Temple and Schur bounds for Cr₄ as a butterfly

All 4 sites are Cr³⁺ (s = 3/2). H = Σ J Sᵢ·Sⱼ over 5 bonds (model values, cm⁻¹):
J = 16 on 1–4
J = 14 on 1–3
J = 10 on 1–2
J = 6 on 2–3, 2–4
Bound E(S), the lowest energy of total spin S, and find the ground state's spin.

Bounds are rounded outwards (lower ones down, upper ones up), and the terms of Schur's sum are rounded up. Errors and differences come from the printed numbers.

With S(…) summing spins, H is H₀ = 14 S₁·S(3,4) + 6 S(1,3,4)·S₂ plus V = 4 S₁·S₂ + 2 S₁·S₄. If S(3,4) and S(1,3,4) have spins a and b, H₀ has Kambe's levels ε = −7 a(a+1) + 4 b(b+1) + 3 S(S+1) − 37.5. Piece by piece,
  2 S₁·S(2,4) ≥ −2×(3/2)×(3 + 1) = −12
  2 S₁·S₂ ≥ −2×(3/2)×(3/2 + 1) = −7.5
Pairs in several pieces get their full J: 2×2 = 4 on 1–2. So V ≥ −12 − 7.5 = −19.5.

By Weyl, a sector's nth level is at least its nth ε − 19.5; ρ is this bound for n = 2. Its first Kambe state has ⟨H⟩ = η ≥ E, where each bond of V adds J × projection factors × the dot product of the groups it joins. V's squared elements w to other states follow from 6j symbols, and only nonzero ones are listed. Temple gives E ≥ η − Σw/(ρ − η) if η < ρ. The Schur complement gives E ≥ L if L < ρ and Σ w/(ε − 19.5 − L) ≤ η − L.

S = 0, 4 multiplets: (a, b) = (3, 3/2) at ε = −106.5, (2, 3/2) at −64.5, (1, 3/2) at −36.5, (0, 3/2) at −22.5.
  η = −106.5 + 4×(−3/5)×(−15/4) + 2×(1/2)×(−6) = −103.5, and ρ = −84.
  To (2, 3/2) at −64.5: w = 2²×63/80 = 3.15
  Temple: E ≥ −103.5 − 3.15/19.5 ≥ −103.6616.
  Schur: L = −103.6603 works, as 3.15/19.6603 ≤ 0.16023 ≤ 0.1603.

S = 1, 9 multiplets: (a, b) = (3, 3/2) at ε = −100.5, (3, 5/2) at −80.5, (2, 1/2) at −70.5, (2, 3/2) at −58.5, …
  η = −100.5 + 4×(−3/5)×(−11/4) + 2×(1/2)×(−6) = −99.9, and ρ = −100.
  To (3, 5/2) at −80.5: w = 4²×36/25 = 23.04
  To (2, 3/2) at −58.5: w = 2²×63/80 = 3.15
  Temple fails, as η ≥ ρ.
  Schur: L = −104.8088 works, as 23.04/4.8088 + 3.15/26.8088 ≤ 4.79122 + 0.1175 = 4.90872 ≤ 4.9088.

S = 2, 11 multiplets: (a, b) = (3, 3/2) at ε = −88.5, (3, 5/2) at −68.5, (2, 1/2) at −58.5, (2, 3/2) at −46.5, …
  η = −88.5 + 4×(−3/5)×(−3/4) + 2×(1/2)×(−6) = −92.7, and ρ = −88.
  To (3, 5/2) at −68.5: w = 4²×84/25 = 53.76
  To (2, 3/2) at −46.5: w = 2²×63/80 = 3.15
  Temple: E ≥ −92.7 − 56.91/4.7 ≥ −104.8086.
  Schur: L = −98.1137 works, as 53.76/10.1137 + 3.15/32.1137 ≤ 5.31557 + 0.09809 = 5.41366 ≤ 5.4137.

Diagonalization certifies −103.595685 ≤ E(0) ≤ −103.595684. Errors from that upper end, relative to η − E ≈ −103.5 + 103.595684 = 0.095684, with Schur and Ritz keeping the lowest Kambe states exactly:
  Weyl: ≥ −126 (23415%)
  Temple: ≥ −103.6616 (69%)
  1 state: ≥ −103.6603 (68%), ≤ −103.5 (100%)
  2 states: ≥ −103.595762 (0.082%), ≤ −103.59518 (0.53%)
  3 states: ≥ −103.595686 (<0.01%), ≤ −103.595682 (<0.01%)

For other spins Weyl gives E(3) ≥ −90 from (3, 3/2), E(4) ≥ −46 from (3, 5/2), E(5) ≥ 12 from (3, 7/2), and no less for the rest. That leaves S = 0 and 1 open. With every sector diagonalized, E(0) ≤ −103.595684 and any other spin has E ≥ −101.37691, so 0 is lowest, by at least 2.218774 cm⁻¹.